Temple's bound by hand for the lowest S level of charges −1, −1, +3 with masses 4, 1, 20

Particles 1, 2 and 3 have charges −1, −1, +3 and masses 4, 1, 20, and move in continuous space. With ħ = 1,
H = p₁²/8 + p₂²/2 + p₃²/40 − 3/r₁ − 3/r₂ + 1/r₁₂,
where r₁ and r₂ are measured from particle 3 and p₃ = −p₁ − p₂.
The S sector has L = 0 and even parity. Its continuum starts at E∞ = −15, the 1s energy of the pair (1, 3), whose reduced mass is 10/3. Enclose its lowest level E₁ with a single exponential, relative to the binding energy B = E∞ − E₁.

Bounds are rounded outwards (lower ones down, upper ones up). Gaps and the final percentages come from the printed numbers.

Removing the recoil. Particle 3's kinetic energy and a share of particle 1's attraction form a hydrogenic problem, so p₃²/40 − 0.5/r₁ ≥ −20 × 0.5²/2. That leaves an atom with a fixed centre:
H ≥ H′ = p₁²/8 + p₂²/2 − 2.5/r₁ − 3/r₂ + 1/r₁₂ − 2.5

The next level. Removing the positive term 1/r₁₂ lowers the first levels to −19.5 (1s1s), −16.125 (1s2s) and −15.5 (1s3s). On 1s1s and 1s2s, r₁₂ has the matrix D ≈ [0.5278, −0.1807; −0.1807, 2.007], and by Cauchy–Schwarz 1/r₁₂ is at least the operator that is D⁻¹ on them and 0 elsewhere (Bazley's projection). Adding D⁻¹ to their energies gives [−17.545, 0.176; 0.176, −15.611], with eigenvalues −17.561 and −15.595. 1s3s and the higher states stay put, so, rounding down, E₂ ≥ −15.6. With no level in between, (H − E₁)(H + 15.6) ≥ 0, which is Temple's E₁ ≥ ⟨H⟩ − σ²/(−15.6 − ⟨H⟩) for a state with ⟨H⟩ < −15.6 and variance σ².

An uncorrelated function. Take φ = exp(−10r₁ − 2r₂), with θᵢ the angle at particle i:
Hφ/φ = −17.1 − 0.9/r₂ + 1/r₁₂ − cos θ₃.
Here ⟨1/r₂⟩ = 2, ⟨1/r₁₂⟩ = 205/108 and ⟨cos θ₃⟩ = 0, so ⟨H⟩ ≈ −17.1000 − 1.8000 + 1.8981 = −17.0019, which rounds up to −17.001. Also ⟨1/r₁₂²⟩ = 325/36 − (625/432) ln(5) ≈ 6.699, ⟨1/r₂²⟩ = 8, ⟨1/(r₂r₁₂)⟩ = 55/9, ⟨cos² θ₃⟩ = 1/3 and ⟨cos θ₃/r₁₂⟩ = 25/108. The covariances of 1/r₂, 1/r₁₂ and cos θ₃ are
[4.000, 2.315, 0; 2.315, 3.096, 0.2315; 0, 0.2315, 0.3333].
Weighted by the coefficients in Hφ/φ, the diagonal gives 3.24 + 3.10 + 0.33 and the cross terms −4.63, so σ² ≈ 2.04. Subtracting 2.04/1.401 gives −18.458 ≤ E₁ ≤ −17.001.

A correlated function. Take φ = exp(−10r₁ − 2.4r₂ + 0.25r₁₂):
Hφ/φ ≈ −18.06306 − 0.48/r₂ + 0.6875/r₁₂ + 0.625 cos θ₁ + 0.6 cos θ₂ − 1.2 cos θ₃.
Here ⟨1/r₂⟩ ≈ 2.16432, ⟨1/r₁₂⟩ ≈ 2.01254, ⟨cos θ₁⟩ ≈ 0.226254, ⟨cos θ₂⟩ ≈ 0.942723 and ⟨cos θ₃⟩ ≈ −0.0235681, so ⟨H⟩ ≈ −18.06306 − 1.03887 + 1.38362 + 0.14141 + 0.56563 + 0.02828 = −16.98299, which rounds up to −16.9829. The covariances of 1/r₂, 1/r₁₂, cos θ₁, cos θ₂ and cos θ₃ are
[4.77173, 2.56897, 0.256897, −0.174899, 0.00437248; 2.56897, 3.37763, −0.0336334, −0.140139, 0.256897; 0.256897, −0.0336334, 0.318537, −0.0140139, −0.298362; −0.174899, −0.140139, −0.0140139, 0.0223881, −0.0174899; 0.00437248, 0.256897, −0.298362, −0.0174899, 0.332080].
Weighted by the coefficients in Hφ/φ, the diagonal gives 1.0994 + 1.5965 + 0.1244 + 0.0081 + 0.4782 and the cross terms −1.8501, so σ² ≈ 1.4565. Subtracting 1.4565/1.3829 gives −18.037 ≤ E₁ ≤ −16.9829.

For scale, a separate calculation with 91 Hylleraas terms gives −17.02015 ≤ E₁ ≤ −17.01973, whose upper end gives B ≈ 2.02. These are several choices of exp(−αr₁ − βr₂ + γr₁₂), some tuned on a coarse grid:
choice | α, β, γ | E₁ ≤ | σ² | E₁ ≥ | gap/B
hydrogenic | 10, 20/7, 0 | −16.6794 | 5.106 | −21.41 | 2.3
tuned for ⟨H⟩ at γ = 0 | 10, 2, 0 | −17.001 | 2.04 | −18.458 | 0.72
tuned for Temple at γ = 0 | 10, 2, 0 | −17.001 | 2.04 | −18.458 | 0.72
tuned for ⟨H⟩ | 10, 2, 0 | −17.001 | 2.04 | −18.458 | 0.72
tuned for Temple | 10, 2.4, 0.25 | −16.9829 | 1.4565 | −18.037 | 0.52
exact cusps | 10, 20/7, 0.8 | −16.874 | 3.688 | −19.769 | 1.4

One more term, ψ = (1 + t f) exp(−10r₁ − 2.4r₂ + 0.25r₁₂), with t chosen for the lower bound:
f | t | E₁ ≤ | σ² | E₁ ≥ | gap/B
r₁₂² | −0.11 | −16.958 | 1.295 | −17.912 | 0.47
r₁r₂ cos θ₃ | 0.49 | −17.005 | 0.881 | −17.633 | 0.31
(r₁ − r₂)² | 0.046 | −16.988 | 1.408 | −18.003 | 0.50
r₂² | 0.53 | −16.882 | 1.165 | −17.791 | 0.45
The table leaves out f = r₁₂, r₁r₂, r₁, r₂ and (r₁₂ − r₂), each of which removes under 3% of the lower bound's error. For f = r₁r₂ cos θ₃, in Lehmann's form, E₁ ≥ −15.6 + ‖(H + 15.6)ψ‖²/⟨ψ|H + 15.6|ψ⟩ ≈ −15.6 − (3.369 − 2.108t + 2.147t²)/(1.383 + 0.09184t − 0.1034t²), which at t = 0.49 is at least −17.633.

Measured from −17.01973, that function's upper bound is 0.73% of B higher and its lower bound 30% lower, against 120% without repulsion. Bazley's small matrix itself gives E₁ ≥ −17.57, which is 27% lower, and so beats every Temple bound from these one- and two-term functions.